Bounds on the spin states of a linear trimer of face-sharing t₂g ions with 15 electrons

The cluster has nine orbitals and 15 electrons, with model parameters in eV:
- ions A, B and C: orbitals a, e and e′ at ε = 0; U = 3, J = 0.7
Each atom has Σ εᵢnᵢ + U Σ nᵢ↑nᵢ↓, plus Kanamori's (U − 5J/2)nᵢnⱼ − 2J Sᵢ·Sⱼ + J(c†ᵢ↑c†ᵢ↓cⱼ↓cⱼ↑ + h.c.) for each pair of its orbitals. The hopping −t Σσ (c†ᵢσ cⱼσ + h.c.) has t = 0.2 for A(a)–B(a) and B(a)–C(a); t = −0.05 for A(e)–B(e), A(e′)–B(e′), B(e)–C(e) and B(e′)–C(e′).

E(S) is this finite model's lowest energy with total spin S, measured from 48 eV, the rounded minimum without hopping. Which spin is lowest, and how much of the Hilbert space does a proof need?

Bounds are rounded outwards (lower ones down, upper ones up). Unless stated otherwise, differences and percentages come from the printed numbers.

Write n(s) for an atom with n electrons and spin s. The atomic multiplets used below are
- A, B and C: 3(3/2) at 2.7; 3(1/2) at 4.8 and 6.2; 4(1) at 8.9; 4(0) at 10.3 and 12.4; 5(1/2) at 16; 6(0) at 24

Sort the states of spin S into classes by the multiplet on each atom, merging classes that differ by a symmetry of the bond pattern. If a state's parts have lengths xₖ, then ⟨H⟩ ≥ Σ fₖxₖ² − 2Σ τₖₗxₖxₗ, where fₖ is class k's atomic energy and τₖₗ, for l < k, is the norm of the hopping between two classes. So this comparison matrix's lowest eigenvalue bounds E(S) from below. H also conserves the parity of the electron count in each of {A(a), B(a), C(a)}, {A(e), B(e), C(e)} and {A(e′), B(e′), C(e′)}, so each parity sector can have its own matrix, and E(S) is at least the least of their bounds. Numerically a lowest state lies in (even, odd, even) for S = 1/2 and (odd, odd, odd) for S = 3/2. There the matrix has 14 classes for S = 1/2 and six classes for S = 3/2.

class | A B C | f | τ to earlier rows, S = 1/2 | τ to earlier rows, S = 3/2 | x² at the bound, S = 1/2 | true weight
1 | 5(1/2) 5(1/2) 5(1/2) | 0 | – | – | 0.877 | 0.911
2 | 5(1/2) 6(0) 4(1) | 0.9 | 0.209 to 1 | 0.288 to 1 | 0.038 | 0.037
3 | 6(0) 4(1) 5(1/2) | 0.9 | 0.250 to 1 | 0.222 to 1 | 0.054 | 0.031
4 | 6(0) 5(1/2) 4(1) | 0.9 | 0.200 to 2, 0.0250 to 3 | 0.200 to 2, 0.222 to 3 | 0.005 | 0.004
5 | 5(1/2) 6(0) 4(0) | 2.3 | 0.271 to 1 | no such state | 0.011 | 0.007
6 | 6(0) 4(0) 5(1/2) | 2.3 | 0.256 to 1, 0.206 to 4 | no such state | 0.011 | 0.008
7 | 6(0) 5(1/2) 4(0) | 2.3 | 0.206 to 3, 0.200 to 5, 0.134 to 6 | no such state | 0.001 | 0.0004
8 | 6(0) 3(3/2) 6(0) | 2.7 | no such state | 0.300 to 3 | – | –
9 | 6(0) 6(0) 3(3/2) | 2.7 | no such state | 0.212 to 4 | – | –
10 | 5(1/2) 6(0) 4(0) | 4.4 | 0.176 to 1 | no such state | 0.001 | 0.0008
11 | 6(0) 4(0) 5(1/2) | 4.4 | 0.176 to 1, 0.146 to 4, 0.0874 to 7 | no such state | 0.002 | 0.0009
12 | 6(0) 5(1/2) 4(0) | 4.4 | 0.146 to 3, 0.0874 to 6, 0.0500 to 10, 0.0167 to 11 | no such state | 0.0001 | 0.00004
13 | 6(0) 3(1/2) 6(0) | 4.8 | 0.252 to 3, 0.162 to 6 | no such state | 0.0002 | 0.0001
14 | 6(0) 6(0) 3(1/2) | 4.8 | 0.179 to 4, 0.115 to 7 | no such state | 0.00001 | <10⁻⁵
15 | 6(0) 3(1/2) 6(0) | 6.2 | 0.252 to 3, 0.151 to 6, 0.0577 to 11 | no such state | 0.0001 | 0.00007
16 | 6(0) 6(0) 3(1/2) | 6.2 | 0.179 to 4, 0.107 to 7, 0.0408 to 12 | no such state | <10⁻⁵ | <10⁻⁵

With their entries unrounded, the matrices' lowest eigenvalues are at least −0.180 and −0.141. Next, keep all states below a cut in f. Alone they give an upper bound. Keeping their coupling to the rest, whose own block is replaced by floors from its comparison matrix, gives a lower bound. For S = 1/2 the cuts keep 108, 198 and 231 of 240 states. The last row is a verified diagonalization, and the others took 0.3 s in all.

method | E(1/2) | E(3/2)
classes by charge alone | ≥ −0.241 | ≥ −0.171
classes by multiplet | ≥ −0.215 | ≥ −0.171
classes by multiplet and parity | ≥ −0.189 | ≥ −0.141
cut at 1 eV | [−0.118, −0.083] | [−0.105, −0.103]
cut at 3 eV | [−0.117, −0.107] | [−0.105, −0.104]
cut at 6 eV | [−0.117, −0.115] | [−0.105, −0.104]
all states | [−0.1161, −0.1160] | [−0.1042, −0.1041]

For S = 1/2 the multiplet bound in the sector shown misses the last row's upper end by 0.064 eV, or 55% of |E(1/2)|, which measures the gain from hopping. Making the true state's couplings between classes all negative accounts for <0.1% of the unrounded slack; that part is interference around loops of classes. The ground state is a doublet, and the quartet is 11.8 to 12.0 meV higher. Given its upper bound, the rows down to the cut at 1 eV already exclude the other spin shown.

With every hopping scaled, the bound by multiplet and parity and a numerical eigenvector give these brackets.

factor | E(1/2) | E(3/2) | width/|E(1/2)|
0.25 | [−0.0130, −0.0074] | [−0.0092, −0.0070] | 76%
0.5 | [−0.051, −0.029] | [−0.0364, −0.0275] | 76%
1.5 | [−0.389, −0.250] | [−0.298, −0.217] | 56%
2 | [−0.630, −0.423] | [−0.490, −0.354] | 49%